Order of two Bloch levels at A in a hexagonal lattice with space group P6/mmm

A particle in the infinite continuum has H = −∇² + V, with

V = −0.5 C₁ + 0.6 C₂
C₁ = cos 2z
C₂ = [cos x + cos y + cos(x − y)] cos z

The coordinates are the phases bᵢ·r of the cell's reciprocal basis, so ∇² = ∂x² + ∂x∂y + ∂y² + 0.25∂z², with energies in units of ħ²b₁²/2m. Reciprocal vectors G = (h, j, l) have integer entries, and |G|² = h² + hj + j² + 0.25l².

At Bloch vector k = (0, 0, 1/2), sector A is even under (x, y, z) → (−x, −x + y, z), (−y, −x, z) and (−x + y, −x, −z). Sector B is even under (−x + y, y, z) and (−x, −x + y, z), and odd under (x, y, −z). Bound their lowest levels, E_A and E_B, and Δ = E_B − E_A.

Bounds are rounded outwards (lower ones down, upper ones up). Percentages, and bounds on Δ for this V, come from the printed numbers.

Term by term, V ≥ v = −(0.5×1 + 0.6×3) = −2.3.

Sector A has symmetrized waves of kinetic energy 0.0625, 0.5625, 1.0625, …, of which ten are needed.

function | kinetic energy t | mean square
f₁ = cos(z/2) | 0.0625 | 1/2
f₂ = cos(3z/2) | 0.5625 | 1/2
f₃ = [cos x + cos y + cos(x − y)] cos(z/2) | 1.0625 | 3/4
f₄ = [cos x + cos y + cos(x − y)] cos(3z/2) | 1.5625 | 3/4
f₅ = cos(5z/2) | 1.5625 | 1/2
f₆ = [cos x + cos y + cos(x − y)] cos(5z/2) | 2.5625 | 3/4
f₇ = [cos(2x − y) + cos(x − 2y) + cos(x + y)] cos(z/2) | 3.0625 | 3/4
f₈ = [cos(2x − y) + cos(x − 2y) + cos(x + y)] cos(3z/2) | 3.5625 | 3/4
f₉ = [cos 2x + cos 2y + cos(2x − 2y)] cos(z/2) | 4.0625 | 3/4
f₁₀ = [cos 2x + cos 2y + cos(2x − 2y)] cos(3z/2) | 4.5625 | 3/4

C₁f₁ = (1/2) f₂ + (1/2) f₅
C₂f₁ = (1/2) f₃ + (1/2) f₄
Vf₁ = −0.25 f₂ + 0.3 f₃ + 0.3 f₄ − 0.25 f₅
C₁f₃ = (1/2) f₄ + (1/2) f₆
C₂f₃ = (3/4) f₁ + (3/4) f₂ + (1/2) f₃ + (1/2) f₄ + (1/2) f₇ + (1/2) f₈ + (1/4) f₉ + (1/4) f₁₀
Vf₃ = 0.45 f₁ + 0.45 f₂ + 0.3 f₃ + 0.05 f₄ − 0.25 f₆ + 0.3 f₇ + 0.3 f₈ + 0.15 f₉ + 0.15 f₁₀

So f₁ has energy θ = 0.0625, and squared couplings (after normalization) w₂ = 0.25² = 0.0625, w₃ = 0.3²×(3/2) = 0.135, w₄ = 0.3²×(3/2) = 0.135 and w₅ = 0.25² = 0.0625. Orthogonal to f₁ and f₃, H ≥ t + v ≥ 0.5625 − 2.3 = −1.7375. So E = −1.84 is a lower bound if the Schur complement of H − E on f₁ and f₃ is nonnegative. Each other function lowers that by at most the product of its couplings over t + v − E, which leaves 1/2 × [[a, b], [b, c]], with
a = 1.9025 − 0.0625/0.1025 − 0.1975/1.1025 ≥ 1.113
c = 4.80375 − 0.2025/0.1025 − 0.00375/1.1025 − 0.09375/2.1025 − 0.135/2.6025 − 0.135/3.1025 − 0.03375/3.6025 − 0.03375/4.1025 ≥ 2.667
|b| = |0.45 + 0.1125/0.1025 − 0.0225/1.1025| ≤ 1.528
As a > 0 and ac ≥ b², E_A ≥ −1.84. From above, f₁ + u f₃ has energy (0.0625 + 0.9 u + 2.04375 u²)/(1 + 1.5 u²), and u = −0.21 gives E_A ≤ −0.03.

Sector B starts at t = 0.0625, 0.5625, 1.0625, …, of which ten are needed.

function | t | mean square
g₁ = sin(z/2) | 0.0625 | 1/2
g₂ = sin(3z/2) | 0.5625 | 1/2
g₃ = [cos x + cos y + cos(x − y)] sin(z/2) | 1.0625 | 3/4
g₄ = [cos x + cos y + cos(x − y)] sin(3z/2) | 1.5625 | 3/4
g₅ = sin(5z/2) | 1.5625 | 1/2
g₆ = [cos x + cos y + cos(x − y)] sin(5z/2) | 2.5625 | 3/4
g₇ = [cos(2x − y) + cos(x − 2y) + cos(x + y)] sin(z/2) | 3.0625 | 3/4
g₈ = [cos(2x − y) + cos(x − 2y) + cos(x + y)] sin(3z/2) | 3.5625 | 3/4
g₉ = [cos 2x + cos 2y + cos(2x − 2y)] sin(z/2) | 4.0625 | 3/4
g₁₀ = [cos 2x + cos 2y + cos(2x − 2y)] sin(3z/2) | 4.5625 | 3/4

C₁g₁ = −(1/2) g₂ + (1/2) g₅
C₂g₁ = −(1/2) g₃ + (1/2) g₄
Vg₁ = 0.25 g₂ − 0.3 g₃ + 0.3 g₄ − 0.25 g₅
C₁g₃ = −(1/2) g₄ + (1/2) g₆
C₂g₃ = −(3/4) g₁ + (3/4) g₂ − (1/2) g₃ + (1/2) g₄ − (1/2) g₇ + (1/2) g₈ − (1/4) g₉ + (1/4) g₁₀
Vg₃ = −0.45 g₁ + 0.45 g₂ − 0.3 g₃ + 0.55 g₄ − 0.25 g₆ − 0.3 g₇ + 0.3 g₈ − 0.15 g₉ + 0.15 g₁₀

Here θ = 0.0625, and w₂ = 0.25² = 0.0625, w₃ = 0.3²×(3/2) = 0.135, w₄ = 0.3²×(3/2) = 0.135 and w₅ = 0.25² = 0.0625. Keeping g₁ and g₃, with E = −1.87 below 0.5625 − 2.3:
a = 1.9325 − 0.0625/0.1325 − 0.1975/1.1325 ≥ 1.286
c = 3.94875 − 0.2025/0.1325 − 0.45375/1.1325 − 0.09375/2.1325 − 0.135/2.6325 − 0.135/3.1325 − 0.03375/3.6325 − 0.03375/4.1325 ≥ 1.863
|b| = |−0.45 − 0.1125/0.1325 − 0.2475/1.1325| ≤ 1.518
As a > 0 and ac ≥ b², E_B ≥ −1.87. From above, g₁ + u g₃ has energy (0.0625 − 0.9 u + 1.14375 u²)/(1 + 1.5 u²), and u = 0.35 gives E_B ≤ −0.09.

So far −1.84 ≤ Δ ≤ 1.75, which leaves the order open. Now let P project on a sector's n functions of least kinetic energy, listed above or not. Ritz's upper bound ignores the rest. Schur's lower bound keeps the couplings to them, but lowers V to −2.3 among them. Aronszajn's lowers W = V + 2.3 ≥ 0 to WP(PWP)⁻¹PW, and also bounds the second level, which Temple's inequality needs.

sector | n | Ritz (upper) | Schur | Aronszajn | Temple | (upper − best lower)/splitting | time
A | 1 | 0.07 | −1.79 | −1.75 | no bound | 762% | 5 ms
A | 3 | −0.19 | −0.96 | −0.89 | no bound | 293% | 4 ms
A | 8 | −0.305 | −0.323 | −0.322 | −0.353 | 7.1% | 5 ms
A | 19 | −0.31270 | −0.31282 | −0.31282 | −0.31362 | 0.050% | 6 ms
A | 43 | −0.31278850 | −0.31278856 | −0.31278856 | −0.31278937 | 2.5×10⁻⁵% | 7 ms
B | 1 | 0.07 | −1.79 | −1.75 | no bound | 762% | 5 ms
B | 3 | −0.27 | −1.19 | −0.99 | no bound | 302% | 5 ms
B | 8 | −0.521 | −0.577 | −0.567 | −0.638 | 19% | 5 ms
B | 19 | −0.55121 | −0.55171 | −0.55167 | −0.55419 | 0.19% | 6 ms
B | 43 | −0.55159101 | −0.55159142 | −0.55159140 | −0.55159621 | 0.00016% | 8 ms

Hence −0.23880290 ≤ Δ ≤ −0.23880245, and B is lower. Among all the levels at this k (uncertified), E_A is band 2 and E_B is band 1.

First-order perturbation theory gives Δ = 0, missing the splitting. Second order gives 0.0625 − 0.0625/0.5 − 0.135/1 − 0.1975/1.5 ≈ −0.3292 for A, which is provably too low, by about 6.9% of |Δ|. For B it gives 0.0625 − 0.0625/0.5 − 0.135/1 − 0.1975/1.5 ≈ −0.3292, which is provably too high, by about 93% of |Δ|.

With λV in place of V, second order predicts Δ ≈ 0 at every λ.

λ | certified Δ
−1 | [0.0588, 0.0589]
0.25 | [−0.00397, −0.00396]
0.5 | [−0.0364, −0.0363]
1 | [−0.239, −0.238]
2 | [−0.896, −0.895]
4 | [−2.43, −2.42]